Counting the bound states of a sech-type well in four-dimensional hyperbolic space

A particle in four-dimensional hyperbolic space of curvature −1 has H = −∇² + V with V = −2 sech²r − 8 sech⁴r − 2 sech⁶r (ħ²/2m = 1), where r is the distance from a fixed point. How many levels E₀ < E₁ < … lie below the continuum among radial states? Also enclose the highest of them.

Bounds are rounded outwards (lower ones down, upper ones up). Gaps and percentages come from the rounded numbers as printed.

All levels below are those among radial states. Here ∇²ψ = ψ″ + 3ψ′ coth r, with weight sinh³r. Put y = sech²r ∈ (0, 1], so that y′ = −2y tanh r, tanh²r = 1 − y and V = −2y − 8y² − 2y³. The continuum starts at 9/4, which is also the min–max value of any level that doesn't exist.

The Pöschl–Teller potential V₀ = −12y has levels eₙ = 9/4 − (3/2 − 2n)² for n < 3/4, and a continuum from 9/4. Since
  V − V₀ = 10y − 8y² − 2y³ = y(1 − y)(10 + 2y) ≥ 0
min–max gives E₁ ≥ 9/4. So there is at most one level among radial states.

Take ψ = (1 + 7y/6)φ with φ = sech²r, so that ψ′/φ = (−2 − 14y/3) tanh r. Averaging over the normalized φ², ⟨yⁿ⁺¹⟩/⟨yⁿ⟩ = (2n + 1)/(2n + 5), so ⟨y⟩ = 1/5, ⟨y²⟩ = 3/35, ⟨y³⟩ = 1/21, ⟨y⁴⟩ = 1/33 and ⟨y⁵⟩ = 3/143. Then
  norm = ⟨1 + 7y/3 + 49y²/36⟩ = 1 + 7/15 + 7/60 = 19/12
  kinetic = ⟨4 + 44y/3 + 28y²/9 − 196y³/9⟩ = 4 + 44/15 + 4/15 − 28/27 = 832/135
  potential = ⟨−2y − 38y²/3 − 421y³/18 − 140y⁴/9 − 49y⁵/18⟩ = −2/5 − 38/35 − 421/378 − 140/297 − 49/858 = −12809/4095
and E₀ ≤ (832/135 − 12809/4095)/(19/12) = 29828/15561 < 1.9169. That is below 9/4, so the count among radial states is exactly one.

For real W(r), integrating ‖ψ′ + Wψ‖² by parts gives H = A†A + U, with A = d/dr + W and U = V + div W − W², where div W = W′ + 3W coth r. As A†A ≥ 0, E₀ ≥ inf U, and a number lies under U if the difference can be written with no negative term. With W = (a + by) tanh r, U = 3a − a² + (a² − 2ab + a + b − 2)y + (2ab − b² + 3b − 8)y² + (b² − 2)y³, and inf U is largest near a = 2.08 and b = 1.40. For W = (52/25 + 7y/5) tanh r,
  div W = 156/25 + 87y/25 + 21y²/5 and W² = 2704/625 + 936y/625 − 483y²/125 − 49y³/25
  U = 1196/625 − 11y/625 + 8y²/125 − y³/25
  U − 239/125 = 1/625 − 11y/625 + 8y²/125 − y³/25 = (1/25)(y − 1/5)²(1 − y) + y²/125 ≥ 0
so E₀ ≥ 239/125 = 1.912.

So 1.9120 ≤ E₀ ≤ 1.9169, a gap of 1.5% of its binding energy (0.336). Numerically (uncertified) E₀ ≈ 1.91440. On the same scale the lower bound misses it by 0.71%, and the upper by 0.74%.